Bottom of the lowest band, from local energies, in a tetragonal lattice with space group P4/nmm

A particle in the infinite continuum has H = −∇² + V, where

V = −0.05 C₁ + 0.05 C₂ − 0.05 C₃
C₁ = cos z
C₂ = cos 2z
C₃ = sin x sin z + sin y sin z

The coordinates are the phases bᵢ·r of the cell's reciprocal basis, so ∇² = ∂x² + ∂y² + 0.25∂z², with energies in units of ħ²b₁²/2m. Reciprocal vectors G = (h, j, l) have integer entries, and |G|² = h² + j² + 0.25l². Bound the least energy E₀, which is measured from V's mean.

Bounds are rounded outwards (lower ones down, upper ones up). Percentages come from the printed numbers.

Term by term V ≥ −(0.05×1 + 0.05×1 + 0.05×2) = −0.2, and subdividing the cell proves V ≥ v = −0.155. To improve on E₀ ≥ −0.155, write H = (∇ + ∇S)†·(∇ + ∇S) + ε, with S real and periodic. Here ε = V + ∇²S − |∇S|² is the local energy of exp(−S). The first term is nonnegative and annihilates exp(−S), so min ε ≤ E₀ ≤ max ε (Barta).

Build S from C₁, C₂ and C₃. Each symmetrized wave C below has −∇²C = tC, so its coefficient in ∇Cᵢ·∇Cⱼ is that in CᵢCⱼ times (tᵢ + tⱼ − t)/2.

wave | t | size at most
C₁ | 0.25 | 1
C₂ | 1 | 1
C₃ | 1.25 | 2
C₄ = sin x sin y | 2 | 1
C₅ = sin x sin 2z + sin y sin 2z | 2 | 2
C₆ = cos 3z | 2.25 | 1
C₇ = sin x sin y cos 2z | 3 | 1
C₈ = sin x sin 3z + sin y sin 3z | 3.25 | 2
C₉ = cos 2x + cos 2y | 4 | 2
C₁₀ = cos 4z | 4 | 1
C₁₁ = cos 2x cos 2z + cos 2y cos 2z | 5 | 2

C₁² = 1/2 + (1/2) C₂, so |∇C₁|² = 1/8 − (1/8) C₂
C₁C₂ = (1/2) C₁ + (1/2) C₆, so ∇C₁·∇C₂ = (1/4) C₁ − (1/4) C₆
C₁C₃ = (1/2) C₅, so ∇C₁·∇C₃ = −(1/8) C₅
C₂² = 1/2 + (1/2) C₁₀, so |∇C₂|² = 1/2 − (1/2) C₁₀
C₂C₃ = −(1/2) C₃ + (1/2) C₈, so ∇C₂·∇C₃ = −(1/4) C₃ − (1/4) C₈
C₃² = 1/2 − (1/2) C₂ + C₄ − C₇ − (1/4) C₉ + (1/4) C₁₁, so |∇C₃|² = 5/8 − (3/8) C₂ + (1/4) C₄ + (1/4) C₇ + (3/16) C₉ − (5/16) C₁₁

For S = s₁C₁ + s₂C₂ + s₃C₃, ε has mean −0.125 s₁² − 0.5 s₂² − 0.625 s₃², and its terms include C₁ times −0.05 − 0.25 s₁ − 0.5 s₁s₂, C₂ times 0.05 − s₂ + 0.125 s₁² + 0.375 s₃² and C₃ times −0.05 − 1.25 s₃ + 0.5 s₂s₃.

The coefficients −0.2, 0.05 and −0.04 would make ∇²S cancel V. Tuned for a term-by-term estimate, S = −0.18 C₁ + 0.055 C₂ − 0.041 C₃ gives
ε = −0.006613125 − 0.00005 C₁ − 0.000319625 C₂ + 0.0001225 C₃ − 0.00042025 C₄ + 0.001845 C₅ − 0.00495 C₆ − 0.00042025 C₇ − 0.0011275 C₈ − 0.0003151875 C₉ + 0.0015125 C₁₀ + 0.0005253125 C₁₁.
The waves add up to at most 0.015544 in size, so E₀ ≥ −0.02216.

Tuned for the true minimum, S = −0.16 C₁ + 0.05 C₂ − 0.041 C₃ gives
ε = −0.005500625 − 0.006 C₁ + 0.003830375 C₂ + 0.000225 C₃ − 0.00042025 C₄ + 0.00164 C₅ − 0.004 C₆ − 0.00042025 C₇ − 0.001025 C₈ − 0.0003151875 C₉ + 0.00125 C₁₀ + 0.0005253125 C₁₁.
At (π/2, π/2, 0), ε ≈ −0.01168, and subdivision proves −0.01172 ≤ ε ≤ 0.0101 everywhere.

Since min ε is concave in S, it can be maximized numerically, and then proved by subdivision. The listed waves join S in order of their terms' sizes in the last ε above. The shortfall is measured from the upper end of −0.0065510 ≤ E₀ ≤ −0.0065509, which Ritz's method and a Schur complement give in 847 fully symmetric functions (the ground state is positive, so it has that symmetry).

waves in S | rounded coefficients of C₁, C₂, C₃ | E₀ ≥ | relative shortfall | time
C₁, C₂ and C₃ | −0.16, 0.049, −0.041 | −0.01134 | 73% | 76 ms
+ C₅, C₆ | −0.17, 0.053, −0.041 | −0.00907 | 38% | 0.1 s
+ C₈, C₁₀, C₁₁ | −0.18, 0.054, −0.041 | −0.00739 | 13% | 0.6 s
+ C₄, C₇, C₉ | −0.18, 0.054, −0.041 | −0.00684 | 4.4% | 0.6 s
+ 11 more from the previous row's ε | −0.18, 0.054, −0.041 | −0.006576 | 0.38% | 1.0 s

The dual of the first row minimizes the energy over densities subject only to the uncertainty relation ⟨−∇²⟩ ≥ (1/64) ⟨C₁⟩²/⟨1/8 − (1/8) C₂⟩ and those for other mixtures of C₁, C₂ and C₃. These means are uncertified:

mean of | relaxed density | ground state
C₁ | 0.24 | 0.17
C₂ | −0.068 | −0.039
C₃ | 0.098 | 0.042
−∇² | 0.0089 | 0.0059

Second-order perturbation theory gives −0.05²×(1/2)/0.25 − 0.05²×(1/2)/1 − 0.05²×(1/2)/1.25 ≈ −0.007250, which is provably too low, by about 11% of |E₀|.